CH₄⁹⁺ as an even chain of five: a lower bound from the local energy, built term by term

An electron moves around these fixed nuclei, with positions (x, y, z) in bohr:
  1: charge 6 at (0, 0, −0.009)
  2: charge 1 at (0, 0, 0.191)
  3: charge 1 at (0, 0, 0.391)
  4: charge 1 at (0, 0, 0.591)
  5: charge 1 at (0, 0, 0.791)
E is the ground-state energy. In atomic units, without the constant repulsion between the nuclei, H = −∇²/2 + V, where V is the sum over the nuclei of −(charge)/(distance from the nucleus). Write Δ for ∇².
A variational calculation with many Gaussians gives E ≈ −27.918 (computed). The task is to prove a lower bound without a basis set.

Terms that are alike share a coefficient, and are written as sums:
  Σ is over all the nuclei
  Σ_A is over nucleus 1
  Σ_B is over nucleus 2
  Σ_C is over nucleus 3
  Σ_D is over nucleus 4
  Σ_F is over nucleus 5
  Σ_K is over the pair (1, 2), 0.20 apart
  Σ_L is over the pair (2, 3), 0.20 apart
  Σ_M is over the pair (3, 4), 0.20 apart
  Σ_N is over the pair (4, 5), 0.20 apart
Inside a sum, a is the electron's distance from the first nucleus and b from the second. So |∇a| = 1 and Δa = 2/a, and c = ∇a·∇b is the cosine of the angle between the directions to the two nuclei. Also r² = x² + y² + z².

The local energy of φ = exp(−S) is
  W = Hφ/φ = V + ΔS/2 − |∇S|²/2.
For any state ψ, integration by parts gives ⟨ψ|H − W|ψ⟩ = ∫|∇ψ − ψ∇φ/φ|²/2 ≥ 0, so E ≥ inf W (Barta's inequality). Here S must be finite inside the region. It may have cusps, but no kink across a surface, which would add a delta function to W. W is concave in the coefficients of S, so optimizing them is a convex problem with one constraint for each configuration, and only a few constraints are active. Adding a multiple of f to S changes W at the rate Δf/2 − ∇S·∇f. It can raise the best bound by at most its coefficient times the sum of these rates, weighted by the active constraints' Lagrange multipliers. Limits are for ε → 0⁺. Where W diverges, the constraint is that its leading coefficient is not negative, and the rates are those of that coefficient. The rates use the printed coefficients. Multipliers and optimized values are only computed. The multipliers add up to 1, apart from those where W diverges, and negligible ones are left out. “Proved” means that W ≥ the bound was verified for all configurations by interval arithmetic on boxes, with 1/r as a coordinate far away, and with each pole bounded through its coefficient. Proved bounds are rounded down, and the gaps and their percentages come from the bounds and E as printed.

Start with S = α Σ_A(a) + β Σ_B(a) + γ Σ_C(a) + δ Σ_D(a) + η Σ_F(a), a product of orbitals on all the nuclei. W's poles at the nuclei must not be negative, so α ≥ 6, β ≥ 1, γ ≥ 1, δ ≥ 1 and η ≥ 1. But far away all the ∇a are parallel, so |∇S|² tends to at least 100, and the best bound is only −50. S needs each cusp only near its own nucleus.

Each new term comes from a scan of simple ones, with additive constants sized from the variational calculation. Every candidate in turn is added, with all the coefficients roughly optimized, and one is picked by how close its bound comes to the computed E, with a penalty for a long formula. The other candidates shown are sampled afterwards, favouring those that gain, but leaving out any that beat it or nearly tie. Pairs of the candidates shown are tried too, though some may be skipped. A pair is kept only if it looks clearly better than those tried that include the term picked and have no tiny coefficient. The search also tries dropping a term that it added earlier, or changing any additive constant in it. These tries are reported only when they are adopted.

Round 1. About 400 candidates are tried for a term ζf, including these:
  f = Σ_A(√(0.05 + a²)), Δf = Σ_A(3/√(0.05 + a²) − a²/((0.05 + a²)√(0.05 + a²))).
  f = ln(Σ(exp(−5a))), for which, with m for the sum, ∇m = Σ((−5 exp(−5a))∇a), Δm = Σ((25 − 10/a) exp(−5a)) and Δf = Δm/m − |∇m|²/m².
  f = Σ_F(√(0.1 + a²)), Δf = Σ_F(3/√(0.1 + a²) − a²/((0.1 + a²)√(0.1 + a²))).
  f = 1/Σ(1/(1 + a)), for which, with m for the sum, ∇m = Σ((−1/(1 + a)²)∇a), Δm = Σ(2/(1 + a)³ − 2/(a(1 + a)²)) and Δf = 2|∇m|²/m³ − Δm/m².
  f = ln(Σ_A(exp(−12a)) + Σ_B(exp(−12a)) + Σ_C(exp(−12a)) + Σ_D(exp(−12a)) + 10 Σ_F(exp(−12a))).
  f = ln(5 Σ_A(exp(−3a)) + Σ_B(exp(−3a)) + Σ_C(exp(−3a)) + Σ_D(exp(−3a)) + Σ_F(exp(−3a))).
  f = Σ_A(√(0.1 + a²)), Δf = Σ_A(3/√(0.1 + a²) − a²/((0.1 + a²)√(0.1 + a²))).
With all the coefficients optimized again:
  f | best ζ | bound
  Σ_A(√(0.05 + a²)) | no gain (meaning under about 1% of what is left to gain)
  ln(Σ(exp(−5a))) | −0.47 | −29.0
  Σ_F(√(0.1 + a²)) | no gain
  1/Σ(1/(1 + a)) | 36 | −29.0
  ln(Σ_A(exp(−12a)) + Σ_B(exp(−12a)) + Σ_C(exp(−12a)) + Σ_D(exp(−12a)) + 10 Σ_F(exp(−12a))) | −0.12 | −29.1
  ln(5 Σ_A(exp(−3a)) + Σ_B(exp(−3a)) + Σ_C(exp(−3a)) + Σ_D(exp(−3a)) + Σ_F(exp(−3a))) | −1.2 | −28.5
  Σ_A(√(0.1 + a²)) | no gain
Keep ln(5 Σ_A(exp(−3a)) + Σ_B(exp(−3a)) + Σ_C(exp(−3a)) + Σ_D(exp(−3a)) + Σ_F(exp(−3a))), so that S = α Σ_A(a) + β Σ_B(a) + γ Σ_C(a) + δ Σ_D(a) + η Σ_F(a) + ζ ln(5 Σ_A(exp(−3a)) + Σ_B(exp(−3a)) + Σ_C(exp(−3a)) + Σ_D(exp(−3a)) + Σ_F(exp(−3a))).
With ζ = −1.2, η = −0.2, δ = −0.05, γ = 0.16, β = 0.27 and α = 3.114, E ≥ −28.54 is proved, which leaves a gap of 0.62 to the computed E.
At the optimum, the active constraints are:
  (1) (0.205, 0, 0.066), 0.22 from nucleus 1: multiplier 0.8
  (2) (0, 0, −0.074), 0.065 from nucleus 1: multiplier 0.16
  (3) (0, 0, 0.22), 0.029 from nucleus 2: multiplier 0.03
  (4) (0, 0, 0.44), 0.049 from nucleus 3: multiplier 0.01

Round 2. About 310 candidates are tried for a term κf, including these:
  f = Σ_N(ln(0.1 + ab)), Δf = Σ_N(2a/(b(0.1 + ab)) + 2b/(a(0.1 + ab)) + 2c/(0.1 + ab) − a²/(0.1 + ab)² − b²/(0.1 + ab)² − 2abc/(0.1 + ab)²).
  f = Σ_K(a/(0.5 + b)), Δf = Σ_K(2/(a(0.5 + b)) − 2a/(b(0.5 + b)²) − 2c/(0.5 + b)² + 2a/(0.5 + b)³).
  f = Σ_C(1/(0.01 + a²)), Δf = Σ_C(8a²/(0.01 + a²)³ − 6/(0.01 + a²)²).
  f = Σ_L((a − b)²), Δf = Σ_L(12 − 4a/b − 4b/a − 4c).
  f = Σ_C(1/(0.1 + a²)), Δf = Σ_C(8a²/(0.1 + a²)³ − 6/(0.1 + a²)²).
  f = Σ_A(ln(0.01 + a²)), Δf = Σ_A(6/(0.01 + a²) − 4a²/(0.01 + a²)²).
One more from the sample is left out, because its weighted sum of rates is unreliable.
With all the coefficients optimized again:
  f | rates at (1), (2), (3), (4) | weighted sum | best κ | bound
  Σ_N(ln(0.1 + ab)) | 0.35, −14, 22, 37 | −0.93 | −0.28 | −28.35
  Σ_K(a/(0.5 + b)) | −2.6, 9.9, −28, −3.9 | −1.4 | −0.31 | −28.21
  Σ_C(1/(0.01 + a²)) | 100, 140, −1200, −11000 | −44 | no gain
  Σ_L((a − b)²) | 0.44, −0.65, −1.1, −6.6 | 0.15 | no gain
  Σ_C(1/(0.1 + a²)) | 20, 61, −230, −230 | 17 | 0.031 | −28.20
  Σ_A(ln(0.01 + a²)) | −23.8, 106, −17.9, −17.9 | −2.8 | −0.017 | −28.49
Keep Σ_C(1/(0.1 + a²)), so that S = α Σ_A(a) + β Σ_B(a) + γ Σ_C(a) + δ Σ_D(a) + η Σ_F(a) + ζ ln(5 Σ_A(exp(−3a)) + Σ_B(exp(−3a)) + Σ_C(exp(−3a)) + Σ_D(exp(−3a)) + Σ_F(exp(−3a))) + κ Σ_C(1/(0.1 + a²)).
With κ = 0.031, ζ = −1.53, η = −0.7, δ = −0.1, γ = 1.027, β = 0.073 and α = 2.253, E ≥ −28.21 is proved, which leaves a gap of 0.29.

Round 3. About 310 candidates are tried for a term νf, including these:
  f = Σ_L(1/(a + b)), Δf = Σ_L(−2/(a(a + b)²) − 2/(b(a + b)²) + 4(1 + c)/(a + b)³).
  f = Σ_K(a/(0.2 + b)), Δf = Σ_K(2/(a(0.2 + b)) − 2a/(b(0.2 + b)²) − 2c/(0.2 + b)² + 2a/(0.2 + b)³).
  f = Σ_K(ab/(0.5 + a + b)), Δf = Σ_K(2a/(b(0.5 + a + b)) + 2b/(a(0.5 + a + b)) + 2c/(0.5 + a + b) − 2a(2 + c)/(0.5 + a + b)² − 2b(2 + c)/(0.5 + a + b)² + 4ab(1 + c)/(0.5 + a + b)³).
  f = 1/(0.1 + r²), Δf = 8r²/(0.1 + r²)³ − 6/(0.1 + r²)².
  f = Σ_F(a²/(0.5 + a)), Δf = Σ_F(6/(0.5 + a) − 6a/(0.5 + a)² + 2a²/(0.5 + a)³).
With all the coefficients optimized again:
  f | best ν | bound
  Σ_L(1/(a + b)) | −0.0018 | −28.190
  Σ_K(a/(0.2 + b)) | −0.075 | −28.063
  Σ_K(ab/(0.5 + a + b)) | 0.66 | −28.116
  1/(0.1 + r²) | −0.00047 | −28.193
  Σ_F(a²/(0.5 + a)) | no gain
Keep Σ_K(a/(0.2 + b)), so that S = α Σ_A(a) + β Σ_B(a) + γ Σ_C(a) + δ Σ_D(a) + η Σ_F(a) + ζ ln(5 Σ_A(exp(−3a)) + Σ_B(exp(−3a)) + Σ_C(exp(−3a)) + Σ_D(exp(−3a)) + Σ_F(exp(−3a))) + κ Σ_C(1/(0.1 + a²)) + ν Σ_K(a/(0.2 + b)).
With ν = −0.08, κ = 0.017, ζ = −1.2, η = −0.4, δ = 0.16, γ = 0.483, β = 0.024 and α = 3.29, E ≥ −28.069 is proved, which leaves a gap of 0.15.
At the optimum, the active constraints are:
  (1) (0.14, 0, −0.04), 0.14 from nucleus 1: multiplier 0.63
  (2) (0.36, 0, −0.02), 0.36 from nucleus 1: multiplier 0.12
  (3) (0.12, 0, 0.24), 0.13 from nucleus 2: multiplier 0.12
  (4) (0, 0, 0.08), 0.089 from nucleus 1: multiplier 0.08
  (5) (0.12, 0, 0.42), 0.12 from nucleus 3: multiplier 0.04
  (6) (0, 0, 0.68), 0.089 from nucleus 4: multiplier 0.01

Round 4. About 300 candidates are tried for a term τf, including these:
  f = Σ_B(ln(0.5 + a)), Δf = Σ_B(2/(a(0.5 + a)) − 1/(0.5 + a)²).
  f = ln(Σ(1/(1 + a)²)), for which, with m for the sum, ∇m = Σ((−2/(1 + a)³)∇a), Δm = Σ(6/(1 + a)⁴ − 4/(a(1 + a)³)) and Δf = Δm/m − |∇m|²/m².
  f = Σ_M((a − b)³), Δf = Σ_M(−6a²/b + 30a + 6b²/a − 30b − 12ac + 12bc).
  f = Σ_K(ab/(a + b)), Δf = Σ_K(2a/(b(a + b)) + 2b/(a(a + b)) + 2c/(a + b) − 2a(2 + c)/(a + b)² − 2b(2 + c)/(a + b)² + 4ab(1 + c)/(a + b)³).
With all the coefficients optimized again:
  f | rates at (1), (2), (3), (4), (5), (6) | weighted sum | best τ | bound
  Σ_B(ln(0.5 + a)) | −2.6, −4.8, 3.4, 21, −3.0, −4.3 | −0.29 | −0.17 | −28.025
  ln(Σ(1/(1 + a)²)) | 2.13, 5.16, −4.07, −12.5, −3.30, −5.98 | 0.28 | 0.23 | −28.023
  Σ_M((a − b)³) | 0.011, −0.056, 0.012, 0.15, −0.38, −0.93 | −0.011 | −1.2 | −28.053
  Σ_K(ab/(a + b)) | −0.53, −2.1, 0.59, −0.26, −1.2, −2.1 | −0.60 | −0.059 | −28.032
Keep ln(Σ(1/(1 + a)²)), so that S = α Σ_A(a) + β Σ_B(a) + γ Σ_C(a) + δ Σ_D(a) + η Σ_F(a) + ζ ln(5 Σ_A(exp(−3a)) + Σ_B(exp(−3a)) + Σ_C(exp(−3a)) + Σ_D(exp(−3a)) + Σ_F(exp(−3a))) + κ Σ_C(1/(0.1 + a²)) + ν Σ_K(a/(0.2 + b)) + τ ln(Σ(1/(1 + a)²)).
With τ = 0.22, ν = −0.07, κ = 0.011, ζ = −1.25, η = −0.3, δ = 0.16, γ = 0.4, β = 0.112 and α = 3.273, E ≥ −28.029 is proved, which leaves a gap of 0.11.
At the optimum, the active constraints with the largest multipliers are:
  (1) (0.32, 0, 0.04), 0.32 from nucleus 1: multiplier 0.488
  (2) (0.11, 0, −0.01), 0.11 from nucleus 1: multiplier 0.17
  (3) (0.12, 0, 0.22), 0.12 from nucleus 2: multiplier 0.15
  (4) (0, 0, −0.065), 0.056 from nucleus 1: multiplier 0.11

Round 5. About 290 candidates are tried for a term ξf, including these:
  f = ln(Σ(1/(0.1 + a)²)), for which, with m for the sum, ∇m = Σ((−2/(0.1 + a)³)∇a), Δm = Σ(6/(0.1 + a)⁴ − 4/(a(0.1 + a)³)) and Δf = Δm/m − |∇m|²/m².
  f = Σ_M(b/(0.2 + a)), Δf = Σ_M(2/(b(0.2 + a)) − 2b/(a(0.2 + a)²) − 2c/(0.2 + a)² + 2b/(0.2 + a)³).
  f = Σ_L(a/(a + b)), Δf = Σ_L(2/(a(a + b)) − 2(2 + c)/(a + b)² − 2a/(b(a + b)²) + 4a(1 + c)/(a + b)³).
  f = Σ_D(ln(0.1 + a²)), Δf = Σ_D(6/(0.1 + a²) − 4a²/(0.1 + a²)²).
  f = Σ_M(b/(0.05 + a)), Δf = Σ_M(2/(b(0.05 + a)) − 2b/(a(0.05 + a)²) − 2c/(0.05 + a)² + 2b/(0.05 + a)³).
  f = Σ_K(ln(0.05 + ab)), Δf = Σ_K(2a/(b(0.05 + ab)) + 2b/(a(0.05 + ab)) + 2c/(0.05 + ab) − a²/(0.05 + ab)² − b²/(0.05 + ab)² − 2abc/(0.05 + ab)²).
With all the coefficients optimized again:
  f | best ξ | bound
  ln(Σ(1/(0.1 + a)²)) | no gain
  Σ_M(b/(0.2 + a)) | no gain
  Σ_L(a/(a + b)) | no gain
  Σ_D(ln(0.1 + a²)) | −0.047 | −28.009
  Σ_M(b/(0.05 + a)) | 0.0027 | −28.021
  Σ_K(ln(0.05 + ab)) | 0.012 | −28.017
Keep Σ_D(ln(0.1 + a²)), so that S = α Σ_A(a) + β Σ_B(a) + γ Σ_C(a) + δ Σ_D(a) + η Σ_F(a) + ζ ln(5 Σ_A(exp(−3a)) + Σ_B(exp(−3a)) + Σ_C(exp(−3a)) + Σ_D(exp(−3a)) + Σ_F(exp(−3a))) + κ Σ_C(1/(0.1 + a²)) + ν Σ_K(a/(0.2 + b)) + τ ln(Σ(1/(1 + a)²)) + ξ Σ_D(ln(0.1 + a²)).
With ξ = −0.05, τ = 0.2, ν = −0.075, κ = 0.0085, ζ = −1.233, η = −0.3, δ = 0.33, γ = 0.328, β = 0.108 and α = 3.319, E ≥ −28.013 is proved, which leaves a gap of 0.095.
At the optimum, the active constraints with the largest multipliers are:
  (1) (0.125, 0, −0.018), 0.13 from nucleus 1: multiplier 0.341
  (2) (0.31, 0, 0.01), 0.31 from nucleus 1: multiplier 0.31
  (3) (0.13, 0, 0.23), 0.14 from nucleus 2: multiplier 0.15
  (4) (0, 0, −0.08), 0.071 from nucleus 1: multiplier 0.09

Round 6. About 280 candidates are tried for a term θf, including these:
  f = ln(Σ_A(exp(−5a)) + Σ_B(exp(−5a)) + Σ_C(exp(−5a)) + Σ_D(exp(−5a)) + 10 Σ_F(exp(−5a))).
  f = Σ_K(ab/(a + b)).
  f = Σ_M(ln(a + b)), Δf = Σ_M(2/(a(a + b)) + 2/(b(a + b)) − 2(1 + c)/(a + b)²).
  f = Σ_B(a²/(0.5 + a)), Δf = Σ_B(6/(0.5 + a) − 6a/(0.5 + a)² + 2a²/(0.5 + a)³).
  f = Σ_F(ln(0.5 + a)), Δf = Σ_F(2/(a(0.5 + a)) − 1/(0.5 + a)²).
  f = Σ_B(√(0.1 + a²)), Δf = Σ_B(3/√(0.1 + a²) − a²/((0.1 + a²)√(0.1 + a²))).
With all the coefficients optimized again:
  f | best θ | bound
  ln(Σ_A(exp(−5a)) + Σ_B(exp(−5a)) + Σ_C(exp(−5a)) + Σ_D(exp(−5a)) + 10 Σ_F(exp(−5a))) | no gain
  Σ_K(ab/(a + b)) | −0.051 | −27.999
  Σ_M(ln(a + b)) | no gain
  Σ_B(a²/(0.5 + a)) | 0.38 | −27.984
  Σ_F(ln(0.5 + a)) | 0.15 | −28.004
  Σ_B(√(0.1 + a²)) | 0.29 | −27.982
Keep Σ_B(√(0.1 + a²)), so that S = α Σ_A(a) + β Σ_B(a) + γ Σ_C(a) + δ Σ_D(a) + η Σ_F(a) + ζ ln(5 Σ_A(exp(−3a)) + Σ_B(exp(−3a)) + Σ_C(exp(−3a)) + Σ_D(exp(−3a)) + Σ_F(exp(−3a))) + κ Σ_C(1/(0.1 + a²)) + ν Σ_K(a/(0.2 + b)) + τ ln(Σ(1/(1 + a)²)) + ξ Σ_D(ln(0.1 + a²)) + θ Σ_B(√(0.1 + a²)).
With θ = 0.3, ξ = −0.17, τ = −0.014, ν = −0.063, κ = 0.0023, ζ = −1.242, η = −0.395, δ = 0.658, γ = 0.0972, β = −0.0265 and α = 3.1155, E ≥ −27.984 is proved, which leaves a gap of 0.066.

In all, S = 3.1155 Σ_A(a) − 0.0265 Σ_B(a) + 0.0972 Σ_C(a) + 0.658 Σ_D(a) − 0.395 Σ_F(a) − 1.242 ln(5 Σ_A(exp(−3a)) + Σ_B(exp(−3a)) + Σ_C(exp(−3a)) + Σ_D(exp(−3a)) + Σ_F(exp(−3a))) + 0.0023 Σ_C(1/(0.1 + a²)) − 0.063 Σ_K(a/(0.2 + b)) − 0.014 ln(Σ(1/(1 + a)²)) − 0.17 Σ_D(ln(0.1 + a²)) + 0.3 Σ_B(√(0.1 + a²))
gives E ≥ −27.984. The gap is 0.24% of the binding energy, −E.